Building the Kantorovich potential of four electrons on 8 sites of a triangular lattice

A finite lattice model has four electrons, at most one per site. Along two unit vectors at 60°, the sites are A (2,0), B (1,1), C (2,1), D (3,1), E (0,2), F (1,2), G (2,2), H (1,3):

    A
   B C D
  E F G
     H

The softened Coulomb pair energy 120/√(r² + 1) is rounded to w = 85, 60, 54, 42 at squared distances r² = 1, 3, 4, 7. The mean occupations are ρ = A 0.5, B 0.6, C 0.5, D 0.4, E 0.3, F 0.3, G 0.7, H 0.7. A plan is a mixture of configurations (lists of occupied sites) with these means, and V is the least mean repulsion of any plan. No quantum state with these occupations has less.

The pair energies are
   B  C  D  E  F  G  H
A 85 85 60 54 60 54 42
B    85 54 85 85 60 54
C       85 60 85 85 60
D          42 60 85 54
E             85 54 60
F                85 85
G                   85

Given any potential u on the sites, call a configuration's repulsion minus its sum of u its net energy. If c is the lowest of the 70 net energies, averaging gives V ≥ c + Σ u_i ρ_i. Start from the Hartree potential Σ_{j≠i} w_ij ρ_j, rounded: u = A 219, B 237, C 273, D 233, E 230, F 292, G 241, H 208. The lowest is ADEF, with c = 361 − 219 − 233 − 230 − 292 = −613, so V ≥ −613 + 952.3 = 339.3.

If every lowest configuration has at most k electrons in a set S, but ρ(S) > k, raising u on S by δ gains δ(ρ(S) − k), until a fuller configuration ties. Each step scans many sets for an S with a large gain. It lists the configurations that are lowest, then one that ties with them soonest and its present net energy.
1. S = ABCGH has ρ = 3 but gets 1 from ADEF. ACFH has 3 there, at 417 − 219 − 273 − 292 − 208 = −575, so δ = 38/2 = 19. Now u = (238, 256, 292, 233, 230, 292, 260, 227), c = −632, V ≥ 377.3.
2. S = BGH has ρ = 2 but gets at most 1 from ACFH, ADEF. BCGH has 3 there, at 429 − 256 − 292 − 260 − 227 = −606, so δ = 26/2 = 13. Now u = (238, 269, 292, 233, 230, 292, 273, 240), c = −645, V ≥ 390.3.
3. S = DE has ρ = 0.7 but gets none from ACFH, BCGH. ADFH has 1 there, at 361 − 238 − 233 − 292 − 240 = −642, so δ = 3. Now u = (238, 269, 292, 236, 233, 292, 273, 240), c = −645, V ≥ 392.4.
4. S = ABDEGH has ρ = 3.2 but gets at most 3 from ACFH, ADFH, BCDH, BCGH, BDFH. ABGH has 4 there, at 380 − 238 − 269 − 273 − 240 = −640, so δ = 5. Now u = (243, 274, 292, 241, 238, 292, 278, 245), c = −660, V ≥ 393.4.
5. S = DEGH has ρ = 2.1 but gets 2 from ABGH, ADFH, BCDH, BCGH, BDFH. ADEH has 3 there, at 312 − 243 − 241 − 238 − 245 = −655, so δ = 5. Now u = (243, 274, 292, 246, 243, 292, 283, 250), c = −670, V ≥ 393.9.
6. S = DG has ρ = 1.1 but gets 1 from ABGH, ADEH, ADFH, AEGH, BCDH, BCGH, BDFH, CDEH. ADEG has 2 there, at 349 − 243 − 246 − 243 − 283 = −666, so δ = 4. Now u = (243, 274, 292, 250, 243, 292, 287, 250), c = −674, V ≥ 394.3.
7. S = ABCEF has ρ = 2.2 but gets 2 from ABGH, ADEG, ADEH, ADFH, AEGH, BCDH, BCGH, BDEG, BDFG, BDFH, CDEH. ACEG has 3 there, at 392 − 243 − 292 − 243 − 287 = −673, so δ = 1. Now u = (244, 275, 293, 250, 244, 293, 287, 250), c = −676, V ≥ 394.5.

The lowest configurations can now be mixed into ρ, and such a plan attains the bound:
probability | configuration | repulsion | sum of u
0.2 | BCDH | 85 + 54 + 54 + 85 + 60 + 54 = 392 | 1068
0.2 | BCGH | 85 + 60 + 54 + 85 + 60 + 85 = 429 | 1105
0.1 | ABGH | 85 + 54 + 42 + 60 + 54 + 85 = 380 | 1056
0.1 | ACEG | 85 + 54 + 54 + 60 + 85 + 54 = 392 | 1068
0.1 | ADFH | 60 + 60 + 42 + 60 + 54 + 85 = 361 | 1037
0.1 | AEFG | 54 + 60 + 54 + 85 + 54 + 85 = 392 | 1068
0.1 | AEGH | 54 + 54 + 42 + 54 + 60 + 85 = 349 | 1025
0.1 | BDFG | 54 + 85 + 60 + 60 + 85 + 85 = 429 | 1105
Hence V = 0.2·392 + 0.2·429 + 0.1·380 + 0.1·392 + 0.1·361 + 0.1·392 + 0.1·349 + 0.1·429 = 394.5, which is 81.49 below the mean field, Σ_{i<j} w_ij ρ_i ρ_j = 475.99. Relative to that 81.49, the gap was 68% initially, 5.2% after step 2, 1.3% after step 4 and 0.25% after step 6.

An error in the potential leaves the bound valid, at this price:
change | a lowest configuration | change in c | change in Σ u_i ρ_i | loss
u_G + 5 | ABGH | −5 | 3.5 | 1.5
u_G − 5 | ADEH | 0 | −3.5 | 3.5
u_B + 5 | ABGH | −5 | 3 | 2
u_B − 5 | ACEG | 0 | −3 | 3
u_C + 5 | ACEG | −5 | 2.5 | 2.5
u_C − 5 | ABGH | 0 | −2.5 | 2.5
u_E + 5 | ACEG | −5 | 1.5 | 3.5
u_E − 5 | ABGH | 0 | −1.5 | 1.5